Vibrational levels v = 0 to 6 of ⁶³Cu²⁷Al

The ¹Σ⁺ state of ⁶³Cu²⁷Al, not rotating, is modelled in cm⁻¹ on the whole line by

H = −1.285 d²/dx² + V, V = 14900y² + 100y³ + 1000y⁴ + 300y⁵ + 1800y⁶, y = 1 − e⁻ˣ < 1.

Here x = 1.2(r − 2.39) for a bond length r in Å, and the reduced mass 18.885 u gives the kinetic coefficient K = 1.285. V was fitted to CCSD(T)/def2-TZVPP energies from 2.12 to 2.86 Å (rms error 0.4 cm⁻¹ about its unrounded minimum) and made to keep a single well outside that range; the rounded numbers define H.

Enclose the eigenvalues E₀ < … < E₆. Could a single Morse curve have these 7 levels? All claims are about this model, not about experiment.

Bounds, including derived ones and any figure marked "at least", are rounded outwards (lower ones down, upper ones up). Unless stated otherwise, widths and differences come from the printed numbers.

A lower bound on E₆ from a trial function needs one on E₇ first. The Morse curve M = 15000y² − 4 lies under V, since V − M ≈ 4 − 100y² + 100y³ + 1000y⁴ + 300y⁵ + 1800y⁶ is never negative for y ≤ 1 (Sturm's theorem). Its levels, 277.6689(v + ½) − 1.285(v + ½)² − 4, are lower bounds by the min–max principle: E₀ ≥ 134.5, E₁ ≥ 409.6, E₂ ≥ 682.1, E₃ ≥ 952.0, E₄ ≥ 1219.4, E₅ ≥ 1484.3, E₆ ≥ 1746.5 and E₇ ≥ 2006.2.

As trial functions take φ_v = exp(−(107.73 − v)x − 108.2e⁻ˣ) L_v^(215.46 − 2v)(216.4e⁻ˣ), with L a Laguerre polynomial. They are the eigenfunctions of a Morse curve close to 15044(y + 0.000277)², and their mean energies ε and variances σ² are rational. Kato's inequalities, ε − σ²/(β − ε) ≤ E_v ≤ ε + σ²/(ε − α) for E_(v−1) ≤ α < ε < β ≤ E_(v+1), pass each level's best bound so far to its neighbour. Going down, the first step is 1751.51966 − 6.9184/(2006.2 − 1751.51966) for E₆. Going up from E₀ ≤ 138.1207, the first step is 412.59239 + 1.843/274.47169 for E₁.

v | ε | σ² | lower | upper
0 | 138.12069 | 0.8115 | 138.1177 | 138.1207
1 | 412.59239 | 1.843 | 412.5856 | 412.5992
2 | 684.80817 | 2.8194 | 684.7977 | 684.8186
3 | 954.78890 | 3.2348 | 954.7768 | 954.8009
4 | 1222.55481 | 3.2610 | 1222.5425 | 1222.5670
5 | 1488.12543 | 3.8649 | 1488.1107 | 1488.1400
6 | 1751.51966 | 6.9184 | 1751.4924 | 1751.5460

Lehmann's method uses all functions at once: if (H − λ)(H − 2006.2) is negative on a j-dimensional space, at least j levels lie between λ and 2006.2, and as at most 7 lie below that, E_(7−j) > λ. Take exp(−(101.73 + k)x − 108.2e⁻ˣ) for k = 0, …, N − 1, which span φ₀ to φ₆ at N = 7. With Ritz values from above, the widths for some of the levels, in parts per million of the fundamental (274.5 cm⁻¹), are as follows. The first row is the table above, and the others are taken before rounding. Only the first row's time includes optimizing the exponents.

functions | E₀ | E₁ | E₃ | E₄ | E₅ | E₆ | time
one each | 11 | 50 | 88 | 89 | 110 | 200 | 800 ms
N = 7 | <0.001 | 0.0099 | 0.70 | 8.1 | 19 | 84 | 10 ms
N = 11 | <0.001 | <0.001 | <0.001 | 0.0020 | 0.036 | 4.0 | 10 ms
N = 15 | <0.001 | <0.001 | <0.001 | <0.001 | <0.001 | <0.001 | 10 ms

For v = 3 and 4, ε is provably below E_v (by up to 0.00058), so the mean alone would have been a false upper bound. The best of these enclosures for ⁶³Cu²⁷Al, rounded outwards, are:

v | E_v | E_v − 2E_(v−1) + E_(v−2)
0 | [138.11871, 138.11872] | –
1 | [412.58991, 412.58992] | –
2 | [684.80672, 684.80673] | [−2.25441, −2.25437]
3 | [954.78893, 954.78894] | [−2.23462, −2.23458]
4 | [1222.55539, 1222.55540] | [−2.21577, −2.21573]
5 | [1488.12401, 1488.12402] | [−2.19786, −2.19782]
6 | [1751.51178, 1751.51179] | [−2.18087, −2.18083]

A Morse spectrum has equal second differences, so these levels are not one. Extrapolating it from the lowest three gives 15E₂ − 24E₁ + 10E₀ for v = 6. That lies in [1751.12982, 1751.13031], and is too low by at least 0.38 cm⁻¹.

Gaps and ratios use the printed bounds unless stated. Intermediate decimals and uncertified values are each rounded from full precision.